How many s, p, d, f and g electrons does At⁺ have?

The astatine ion At⁺ has 84 electrons and a fixed nucleus, with H = Σᵢ(−½∇ᵢ² − 85/rᵢ) + W (continuum, nonrelativistic, atomic units), where W sums 1/rᵢⱼ over 3486 pairs. Let n count the electrons with orbital angular momentum l. Bound ⟨n⟩ in an exact ground state, of energy E.

Bounds are rounded outwards (lower ones down, upper ones up). The gap and percentages come from the printed numbers.

The Hartree–Fock determinant [Xe] 4f¹⁴ 5d¹⁰ 6s² 6p⁴ ³P gives E ≤ −21266. So for any number t, a lower bound L on H + tn gives, in the ground state, t⟨n⟩ ≥ L − E ≥ L + 21266. Smearing the 84 electrons to Gaussians of width s lowers their repulsion, and their difference from a screening charge (charges q shaped like exp(−r²/a²)) has a positive Coulomb energy. Dropping that square gives Onsager's inequality W ≥ Σᵢu(rᵢ) − D, with u(r) = maxₛ[Σq erf(r/√(a² + s²))/r − 1/(√(2π)s)] and D = ΣΣqq′/√(π(a² + a′²)). That leaves independent electrons, whose lowest levels we add up. At t = 0, (q, a) = (4, 0.026), (15.4, 0.095), (36.8, 0.3), (26.3, 0.95) gives D ≤ 8322.01 (the unrounded sum of self-energies near 246, 996, 1801, 290 and cross terms near 706, 552, 125, 2032, 479, 1096). At a few radii, with one term for each Gaussian and the smeared electron's self-energy last, adding the terms as rounded:

r | best s | u(r) | screened charge 85 − ru
0.01 | 0.013 | 149 + 181 + 138 + 31 − 31 = 468 | 80.3
0.03 | 0.017 | 110 + 174 + 138 + 31 − 23 = 430 | 72.1
0.1 | 0.037 | 39.9 + 128.5 + 132.5 + 31.1 − 10.8 = 321.2 | 52.9
0.3 | 0.087 | 13.3 + 51.3 + 101.3 + 30.1 − 4.6 = 191.4 | 27.6
1 | 0.31 | 4.00 + 15.40 + 36.76 + 22.17 − 1.29 = 77.04 | 8.0
3 | 1.2 | 1.33 + 5.13 + 12.26 + 8.72 − 0.33 = 27.11 | 3.7

Lower bounds on the filled levels of −½∇² − 85/r + u are 1s² −3158.43, 2s² −542.29, 2p⁶ −524.67, 3s² −133.82, 3p⁶ −125.00, 3d¹⁰ −108.16, 4s² −32.27, 4p⁶ −28.25, 4d¹⁰ −20.70, 4f¹⁴ −10.33, 5s² −6.78, 5p⁶ −5.29, 5d¹⁰ −2.76, 6s² −1.43, 6p⁴ −1.09, so E ≥ −13314.48 − 8322.01 ≥ −21637. That gap, 371 or 1.7% of the upper bound's size, gets divided by t, so t can't be small, while a large t distorts the atom.

The term tn shifts every level of one l by t, so t > 0 bounds the count from below and t < 0 from above. Each time the screening is refitted and the levels are refilled. An l that the determinant leaves empty is only lowered. The table has the best t tried from a round series, and, if that gives information, a smaller and a larger one.

l | t | L | count
s | 200 | −20482 | ≥ 3.9
s | 500 | −19282 | ≥ 3.9
s | 1000 | −18168 | ≥ 3.0
s | −15 | −21968 | ≤ 46.8
s | −30 | −22453 | ≤ 39.6
s | −70 | −24199 | ≤ 41.9
p | 70 | −20580 | ≥ 9.8
p | 150 | −19696 | ≥ 10.4
p | 300 | −18796 | ≥ 8.2
p | −15 | −22201 | ≤ 62.4
p | −30 | −22891 | ≤ 54.2
p | −70 | −25230 | ≤ 56.7
d | 50 | −20861 | ≥ 8.1
d | 100 | −20361 | ≥ 9.0
d | 200 | −20010 | ≥ 6.2
d | −15 | −22238 | ≤ 64.8
d | −30 | −22998 | ≤ 57.8
d | −70 | −25424 | ≤ 59.4
f | 3000 | −21406 | ≥ −0.1 (no information)
f | −15 | −22115 | ≤ 56.6
f | −30 | −22700 | ≤ 47.8
f | −70 | −24788 | ≤ 50.4
g | −15 | −21862 | ≤ 39.8
g | −30 | −22315 | ≤ 35.0
g | −70 | −24162 | ≤ 41.4

With the s levels lowered by 30, (q, a) = (4.7, 0.028), (18.1, 0.11), (36.7, 0.34), (18.2, 4.4) gives D ≤ 6904.21 and, per electron, the lower bounds 1s² −3211.37, 2s² −594.97, 2p⁶ −547.42, 3s² −185.15, 3p⁶ −146.36, 3d¹⁰ −129.74, 4s² −81.98, 5s² −52.91, 4p⁶ −47.97, 6s² −42.07, 4d¹⁰ −40.49, 7s² −36.80, 8s² −33.94, 9s² −32.33, 10s² −31.43, 11s² −30.95, 12s² −30.69, 13s² −30.52, 14s² −30.41, 15s² −30.33, 16s² −30.28, 17s² −30.23, 4f¹⁰ −30.20, 18s² −30.20, so H + tn ≥ −15547.92 − 6904.21 ≥ −22453. Compared with t = 0, the filling has 2 more in 7s, 2 more in 8s, 2 more in 9s, 2 more in 10s, 2 more in 11s, 2 more in 12s, 2 more in 13s, 2 more in 14s, 2 more in 15s, 2 more in 16s, 2 more in 17s and 2 more in 18s, with 4 fewer in 4f, 6 fewer in 5p, 10 fewer in 5d and 4 fewer in 6p. Hence the s count is ≤ (−22453 + 21266)/(−30) ≤ 39.6.

With the p levels lowered by 30, (q, a) = (4.7, 0.028), (18.8, 0.11), (32.9, 0.35), (23.8, 2.2) gives D ≤ 6893.91 and, per electron, the lower bounds 1s² −3182.47, 2p⁶ −578.98, 2s² −566.68, 3p⁶ −178.49, 3s² −157.27, 3d¹⁰ −131.89, 4p⁶ −78.11, 4s² −52.11, 5p⁶ −48.77, 4d¹⁰ −40.71, 6p⁶ −37.96, 7p⁶ −33.29, 8p⁶ −31.45, 9p⁶ −30.81, 4f⁸ −30.79, so H + tn ≥ −15996.54 − 6893.91 ≥ −22891. Compared with t = 0, the filling has 2 more in 6p, 6 more in 7p, 6 more in 8p and 6 more in 9p, with 6 fewer in 4f, 2 fewer in 5s, 10 fewer in 5d and 2 fewer in 6s. Hence the p count is ≤ (−22891 + 21266)/(−30) ≤ 54.2.

With the f levels lowered by 30, (q, a) = (5.1, 0.031), (17.4, 0.11), (34.7, 0.33), (24.1, 1.4) gives D ≤ 7583.15 and, per electron, the lower bounds 1s² −3174.71, 2s² −554.84, 2p⁶ −537.21, 3s² −145.43, 3p⁶ −136.65, 3d¹⁰ −119.91, 4f¹⁴ −50.38, 4s² −42.13, 4p⁶ −38.13, 5f¹⁴ −34.78, 6f¹⁴ −31.05, 4d⁶ −30.62, so H + tn ≥ −15115.92 − 7583.15 ≥ −22700. Compared with t = 0, the filling has 14 more in 5f and 14 more in 6f, with 4 fewer in 4d, 2 fewer in 5s, 6 fewer in 5p, 10 fewer in 5d, 2 fewer in 6s and 4 fewer in 6p. Hence the f count is ≤ (−22700 + 21266)/(−30) ≤ 47.8.

Taking the best rows, and that each count lies between 0 and 84:

l | determinant | certified
s | 2 + 2 + 2 + 2 + 2 + 2 | 3.9 to 39.6
p | 6 + 6 + 6 + 6 + 4 | 10.4 to 54.2
d | 10 + 10 + 10 | 9.0 to 57.8
f | 14 | 0.0 to 47.8
g | 0 | 0.0 to 35.0

The lower bounds account for 23.3 of the 84 electrons, or 28%. The table shows a positive mean count for s, p and d, and leaves that open for f and g.